Density-matrix conditions for a heptagonal bipyramid in the Hubbard model

The nine sites have one orbital each, and the 21 bonds are 1–2–…–8, 1–7, 1–8, 1–9, 2–8, 2–9, 3–8, 3–9, 4–8, 4–9, 5–8, 5–9, 6–8, 6–9 and 7–9. The Hamiltonian is H = −t Σ hᵢⱼ + U Σ nᵢ↑nᵢ↓, where hᵢⱼ = Σσ (c†ᵢσ cⱼσ + h.c.) hops along a bond. Here t = −1 and U = 12, so energies are in units of |t|.

We bound E₀, the lowest energy of this finite lattice model with nine electrons and any spin, by minimizing ⟨H⟩ under conditions that every two-electron density matrix obeys. The dual solutions are verified in interval arithmetic.

Bounds are rounded outwards (lower ones down, upper ones up). Gaps, gains and their percentages come from the printed numbers.

The one-electron levels are −2.873, −1.802 (twice), −0.445 (twice), 0, 1.247 (twice) and 4.873, so nine free electrons leave an open shell, with three in the two orbitals at −0.445. The best determinant found gives E₀ ≤ −2.298 and a Lanczos vector of spin 1/2 over 15,876 determinants gives E₀ ≤ −2.919, a correlation energy of 0.621.

Averaged over spin rotations and the 28 permutations of the sites that preserve H, the one- and two-electron density matrices have 129 distinct entries, which fix ⟨H⟩ and are tied by ⟨Σnᵢ⟩ = 9 and ⟨c†c(Σnᵢ − 9)⟩ = 0. Condition D asks for ⟨A†A⟩ ≥ 0 for every combination A of products cc, which gives blocks of 45 singlet and 36 triplet pairs. Alone, it lets all 36 electron pairs take the ground state of two electrons with the one-body terms divided by 8. That energy is at least −0.5583 for a singlet and −0.5844 for a triplet, so E₀ ≥ 36×(−0.5844) = −21.0384. This puts 4.50 electrons in one orbital.

Q does the same for c†c†, and G for c†c less a constant, with 81 charge and 81 spin operators. T1 and T2 ask for ⟨A†A + AA†⟩ ≥ 0 with A made of ccc or of c†cc, in which three-electron terms cancel; T2 has 729 spin-½ and 324 spin-3/2 operators. Symmetry splits the blocks further.

conditions | largest block | seconds | E₀ ≥ | gap/correlation energy
DQ | 22 | 0.1 | −6.972 | 653%
DG | 35 | 0.2 | −4.618 | 274%
DQG | 35 | 0.2 | −4.421 | 242%
DQG + T1 | 90 | 0.8 | −3.703 | 126%
DQG + T2 terms within a bond | 50 | 0.4 | −4.137 | 196%
DQG + T2 terms on any two sites | 95 | 0.6 | −3.584 | 107%
DQG + T1 + T2 | 275 | 10 | −3.284 | 59%
DQG at Sᶻ = ½, without the spin average | 69 | 1.0 | −4.287 | 220%

The optima found violate the missing conditions by these lowest eigenvalues, for A with a unit vector of coefficients over distinct products of spin orbitals.

optimum | Q (singlet, triplet) | G (charge, spin) | T1 (spin ½, 3/2) | T2 (spin ½, 3/2)
D | −3.5, −1.2 | −12, −2.6 | −3.5, −1.2 | −13, −3.8
DQ | imposed | −0.69, −0.93 | −0.21, −0.16 | −0.94, −0.98
DG | −0.13, −0.047 | imposed | −0.17, −0.084 | −0.27, −0.19
DQG | imposed | imposed | −0.17, −0.050 | −0.22, −0.15
DQG + T1 | imposed | imposed | imposed | −0.065, −0.073

A most violated T2 operator at the DQG optimum has 0.1%, 56.5% and 43.4% of its weight on one, two and three sites. Of the 1.137 that T1 and T2 gain together, T1 alone brings 63% and T2 within bonds 25%. Taking one block out of DQG lowers its unrounded bound by 0.487 for G's spin block, 0.215 for D's singlets, 0.188 for Q's singlets, 0.071 for G's charge block and 0.002 for D's triplets, and by under 0.001 for Q's triplets. Some of the uncertified optimal moments compare with the symmetry-averaged trial state's as follows.

moment | DQ | DQG | all five | trial state
⟨n₁⟩ | 1.001 | 0.999 | 1.000 | 1.000
⟨n₈⟩ | 0.997 | 1.003 | 1.001 | 0.999
⟨n₁↑n₁↓⟩ | 0.027 | 0.028 | 0.027 | 0.021
⟨n₈↑n₈↓⟩ | 0.027 | 0.036 | 0.034 | 0.031
⟨h₁₂⟩ | −0.679 | −0.461 | −0.379 | −0.290
⟨h₁₈⟩ | −0.366 | −0.318 | −0.268 | −0.242
⟨S₁·S₂⟩ | −0.651 | −0.210 | −0.268 | −0.241
⟨S₁·S₈⟩ | −0.236 | −0.089 | −0.131 | −0.165
natural occupation 4 | 1.124 | 1.042 | 1.088 | 1.071
natural occupation 5 | 1.124 | 1.042 | 1.088 | 1.071
natural occupation 6 | 0.821 | 0.937 | 0.986 | 1.000

As the electron number N varies, the first three rungs give these lower bounds.

N | best determinant | trial spin | E₀ ≤ | DQ | DG | DQG | last gap/correlation energy
5 | −7.366 | 1/2 | −8.766 | −10.203 | −9.242 | −9.214 | 32%
6 | −7.366 | 0 | −8.959 | −11.334 | −9.809 | −9.768 | 51%
7 | −6.411 | 1/2 | −7.493 | −11.203 | −9.404 | −9.295 | 167%
8 | −4.935 | 0 | −5.499 | −10.096 | −8.007 | −7.809 | 410%
9 | −2.298 | 1/2 | −2.919 | −6.972 | −4.618 | −4.421 | 242%
10 | 6.994 | 0 | 5.464 | 1.232 | 1.866 | 3.631 | 120%
11 | 17.677 | 1/2 | 15.691 | 11.728 | 9.861 | 14.031 | 84%